Building a superpotential for the field of an exponential charge, one function at a time

In the continuum in three dimensions, H = −½∇² + V(r) in atomic units, with V(r) = −1/r + (1/r + 1)e^(−2r). Bound the lowest level E with ℓ = 2 and with ℓ = 4 by factorizing H. Errors are relative to the binding energy.

Bounds are rounded outwards (lower ones down, upper ones up). Errors come from the printed numbers, unless stated otherwise; those marked "under" are worst cases, rounded up.

For ℓ = 2 and any φ(r), let A = d/dr − 3/r + φ. On reduced radial functions H = ½A†A + L, where L = V + ½(φ′ + 6φ/r − φ²), so E ≥ inf L (Barta), as A†A ≥ 0. If the solution of Au = 0 has a finite norm and energy, it gives the upper bound ⟨L⟩. Maximizing inf L is a convex problem. Of 27 candidate terms, each step adds the one that does best and can be rounded and proved in interval arithmetic, with near ties going to the shorter formula. A few of the others, picked by rank, are compared with it, using unrounded and uncertified optima. The tables give each step's bounds, L at a few radii, and the time to round and prove the lower bound. Errors are measured from the middle of the node count's interval.

1. Alone, a constant leaves an error of 0.15%. Using 1/(50 + r) instead would make it 35 times as large, and using e^(−0.02r) instead would make it 40 times as large. With φ = 1/3, L = −1/18 + e^(−2r)/r + e^(−2r) ≥ −0.055556, tightest at r = ∞. Here u = r³ exp(−r/3).
2. Adding e^(−0.5r) removes 18% of the error. That gain would be 25% as large with r e^(−0.5r), 3.9% with r/(400 + r²) and under 1% with 1/r. With φ = 0.33323 − 0.008e^(−0.5r), L = −0.00031/r − 0.05552111645 − 0.024e^(−0.5r)/r + 0.00466584e^(−0.5r) − 0.000032e^(−r) + e^(−2r)/r + e^(−2r) ≥ −0.055541, tightest at r ≈ 5.2 and 13. Here u = r³ exp(−0.33323r − 0.016e^(−0.5r)).
3. Adding r e^(−0.25r²) removes 53% of the error. That gain would be 25% as large with r e^(−0.5r), 6.1% with r/(4 + r²) and 4.0% with 1/r. With φ = 0.33295 − 0.025e^(−0.5r) − 0.018r e^(−0.25r²), L = −0.00115/r − 0.05542785125 − 0.075e^(−0.5r)/r + 0.01457375e^(−0.5r) − 0.0003125e^(−r) − 0.063e^(−0.25r²) + 0.0059931r e^(−0.25r²) + 0.0045r²e^(−0.25r²) + e^(−2r)/r + e^(−2r) − 0.00045r e^(−0.25r(2 + r)) − 0.000162r²e^(−0.5r²) ≥ −0.055504, tightest at r ≈ 5.4 and 13.

A validated node count gives −0.055471141 < E < −0.055471140.
step | lower | error | upper | error | L(3) | L(6.5) | L(10) | L(15) | L(20) | time
1 | −0.055556 | 0.15% | −0.0554673 | 0.0069% | −0.05225 | −0.055553 | −0.055556 | −0.055556 | −0.055556 | 5 ms
2 | −0.055541 | 0.13% | −0.0554682 | 0.0053% | −0.05306 | −0.055529 | −0.055537 | −0.055540 | −0.055536 | 30 ms
3 | −0.055504 | 0.059% | −0.05547061 | 0.00096% | −0.055373 | −0.055481 | −0.055495 | −0.055499 | −0.055485 | 50 ms

Refitting without one term multiplies the final unrounded error by 2500 (a constant), 2.6 (e^(−0.5r)) and 2.2 (r e^(−0.25r²)). At step 3 the dual optimum (uncertified), the lowest-energy distribution that these terms can't rule out, puts probabilities 0.008, 0.276 and 0.716 at r ≈ 2.73, 5.46 and 12.5. Its ⟨r⟩ ≈ 10.5 and ⟨V⟩ ≈ −0.111 compare with the true 10.5 and −0.111.

For ℓ = 4, L = V + ½(φ′ + 10φ/r − φ²).

1. Alone, a constant leaves an error of 0.000017%. Using 1/(100 + r) instead would make it 210000 times as large, and using e^(−0.01r) instead would make it 260000 times as large. With φ = 0.2, L = −0.02 + e^(−2r)/r + e^(−2r) ≥ −0.02, tightest at r = ∞. Here u = r⁵ exp(−0.2r).

A validated node count gives −0.0199999966 < E < −0.0199999965.
step | lower | error | upper | error | L(10) | L(19) | L(27) | L(36) | L(50) | time
1 | −0.02 | 0.000017% | −0.01999999658 | under 5×10⁻⁷% | −0.0199999977 | −0.0200000000 | −0.0200000000 | −0.0200000000 | −0.0200000000 | 4 ms

These factorizations alone put the excitation energy between 0.035470 and 0.035505.